Temple and Schur bounds for Fe₃Cu₃ as a ring of 6

Sites 1, 3, 5 are Fe³⁺ (s = 5/2); sites 2, 4, 6 are Cu²⁺ (s = 1/2). H = Σ J Sᵢ·Sⱼ over 6 bonds (model values, cm⁻¹):
J = 60 on 1–2, 1–6, 2–3, 3–4, 4–5, 5–6
Bound E(S), the lowest energy of total spin S, and find the ground state's spin.

Bounds are rounded outwards (lower ones down, upper ones up), and the squared elements w and the terms of Schur's sum are rounded up. Errors and differences come from the printed numbers.

With S(…) summing spins, H is H₀ = 60 S(1,5)·S₆ + 60 S(2,4)·S₃ plus V = 60 S₁·S₂ + 60 S₄·S₅. If S(1,5), S(1,5,6), S(2,4) and S(2,3,4) have spins a, b, c and d, H₀ has Kambe's levels ε = −30 a(a+1) + 30 b(b+1) − 30 c(c+1) + 30 d(d+1) − 285. Piece by piece,
  60 S₁·S₂ ≥ −60×(1/2)×(5/2 + 1) = −105
  60 S₄·S₅ ≥ −60×(1/2)×(5/2 + 1) = −105
So V ≥ −105 − 105 = −210.

By Weyl, a sector's nth level is at least its nth ε − 210; ρ is this bound for n = 2. Its first Kambe state has ⟨H⟩ = η ≥ E, where each bond of V adds J × projection factors × the dot product of the groups it joins. V's squared elements w to other states follow from 6j symbols, and only nonzero ones are listed. Temple gives E ≥ η − Σw/(ρ − η) if η < ρ. The Schur complement gives E ≥ L if L < ρ and Σ w/(ε − 210 − L) ≤ η − L.

S = 6, 20 multiplets: (a, b, c, d) = (5, 9/2, 1, 3/2) at ε = −390, (5, 9/2, 1, 5/2) at −240, (4, 7/2, 1, 5/2) at −210, (5, 9/2, 0, 5/2) at −180, …
  η = −390 + 60×(6/11)×(−1/5)×(27/4) + 60×(−1/5)×(6/11)×(27/4) = −5262/11, between −478.37 and −478.36, and ρ = −450.
  To (5, 9/2, 1, 5/2) at −240: w = (60 + 60)²×2646/3025 < 12596
  To (4, 7/2, 0, 5/2) at −150: w = (60 + 60)²×11/54 < 2934
  To (5, 11/2, 1, 3/2) at −60: w = (60 + 60)²×21/2420 < 125
  To (5, 11/2, 1, 5/2) at 90: w = (60 + 60)²×49/9680 < 72.9
  To (4, 9/2, 0, 5/2) at 120: w = (60 + 60)²×7/2970 < 33.94
  Temple: E ≥ −478.37 − 15761.84/28.36 ≥ −1034.2, worse than Weyl's −600.
  Schur: L = −585.2 works, as 12596/135.2 + 2934/225.2 + 125/315.2 + 72.9/465.2 + 33.94/495.2 ≤ 93.17 + 13.03 + 0.4 + 0.16 + 0.07 = 106.83 ≤ 106.83.

S = 5, 28 multiplets: (a, b, c, d) = (5, 9/2, 1, 3/2) at ε = −390, (4, 7/2, 1, 3/2) at −360, (5, 9/2, 1, 5/2) at −240, (4, 7/2, 1, 5/2) at −210, …
  η = −390 + 60×(6/11)×(−1/5)×(3/4) + 60×(−1/5)×(6/11)×(3/4) = −4398/11, between −399.82 and −399.81, and ρ = −570.
  To (5, 9/2, 1, 5/2) at −240: w = (60 + 60)²×3276/3025 < 15595
  To (4, 7/2, 0, 5/2) at −150: w = (60 + 60)²×77/810 < 1369
  To (5, 11/2, 1, 3/2) at −60: w = (60 + 60)²×117/12100 < 139.3
  To (5, 11/2, 1, 5/2) at 90: w = (60 + 60)²×637/48400 < 189.6
  To (4, 9/2, 0, 5/2) at 120: w = (60 + 60)²×13/4455 < 42.03
  Temple fails, as η ≥ ρ.
  Schur: L = −570.1 works, as 15595/120.1 + 1369/210.1 + 139.3/300.1 + 189.6/450.1 + 42.03/480.1 ≤ 129.86 + 6.52 + 0.47 + 0.43 + 0.09 = 137.37 ≤ 170.28. Only L < ρ stops L from rising, although V doesn't couple the first state to the second.

S = 4, 36 multiplets: (a, b, c, d) = (5, 9/2, 1, 3/2) at ε = −390, (4, 7/2, 1, 3/2) at −360, (3, 5/2, 1, 3/2) at −330, (5, 9/2, 1, 5/2) at −240, …
  η = −390 + 60×(6/11)×(−1/5)×(−17/4) + 60×(−1/5)×(6/11)×(−17/4) = −3678/11, between −334.37 and −334.36, and ρ = −570.
  To (5, 9/2, 1, 5/2) at −240: w = (60 + 60)²×2646/3025 < 12596
  To (4, 7/2, 0, 5/2) at −150: w = (60 + 60)²×77/2160 < 513.4
  To (5, 11/2, 1, 3/2) at −60: w = (60 + 60)²×18/3025 < 85.69
  To (5, 11/2, 1, 5/2) at 90: w = (60 + 60)²×273/12100 < 324.9
  To (4, 9/2, 0, 5/2) at 120: w = (60 + 60)²×7/2970 < 33.94
  Temple fails, as η ≥ ρ.
  Schur: L = −570.1 works, as 12596/120.1 + 513.4/210.1 + 85.69/300.1 + 324.9/450.1 + 33.94/480.1 ≤ 104.88 + 2.45 + 0.29 + 0.73 + 0.08 = 108.43 ≤ 235.73. Only L < ρ stops L from rising, although V doesn't couple the first state to the second.

S = 3, 41 multiplets: (a, b, c, d) = (5, 9/2, 1, 3/2) at ε = −390, (4, 7/2, 1, 3/2) at −360, (3, 5/2, 1, 3/2) at −330, (2, 3/2, 1, 3/2) at −300, …
  η = −390 + 60×(6/11)×(−1/5)×(−33/4) + 60×(−1/5)×(6/11)×(−33/4) = −282, and ρ = −570.
  To (5, 9/2, 1, 5/2) at −240: w = (60 + 60)²×126/275 < 6598
  To (4, 7/2, 0, 5/2) at −150: w = (60 + 60)²×11/1296 < 122.3
  To (5, 11/2, 1, 5/2) at 90: w = (60 + 60)²×7/220 < 458.2
  To (4, 9/2, 0, 5/2) at 120: w = (60 + 60)²×1/810 < 17.78
  Temple fails, as η ≥ ρ.
  Schur: L = −570.1 works, as 6598/120.1 + 122.3/210.1 + 458.2/450.1 + 17.78/480.1 ≤ 54.94 + 0.59 + 1.02 + 0.04 = 56.59 ≤ 288.1. Only L < ρ stops L from rising, although V doesn't couple the first state to the second.

Diagonalization certifies −536.504 ≤ E(6) ≤ −536.503. Errors from that upper end, relative to η − E ≈ −478.36 + 536.503 = 58.143, with Schur and Ritz keeping the lowest Kambe states exactly:
  Weyl: ≥ −600 (109%)
  Temple: ≥ −1034.2 (856%)
  1 state: ≥ −585.2 (84%), ≤ −478.36 (100%)
  2 to 3 states: ≥ −549.8 (23%), ≤ −520.8 (27%)
  5 states: ≥ −539.8 (5.7%), ≤ −532.3 (7.2%)
  9 states: ≥ −536.88 (0.65%), ≤ −536.00 (0.87%)
  16 states: ≥ −536.512 (0.015%), ≤ −536.480 (0.040%)
Second-order perturbation theory, −478.36 − 12596/150 − 2934/240 − 125/330 − 72.9/480 − 33.94/510 ≈ −575.2, is too low by 67% of η − E.

For other spins Weyl gives E(2) ≥ −570 from (4, 7/2, 1, 3/2), E(1) ≥ −540 from (3, 5/2, 1, 3/2), E(0) ≥ −510 from (2, 3/2, 1, 3/2), and no less for the rest. Schur improves that to E(2) ≥ −540.1 and E(1) ≥ −510.1. That leaves S = 2, 3, 4, 5 and 6 open. With every sector diagonalized, E(6) ≤ −536.503 and any other spin has E ≥ −489.36, so 6 is lowest, by at least 47.143 cm⁻¹.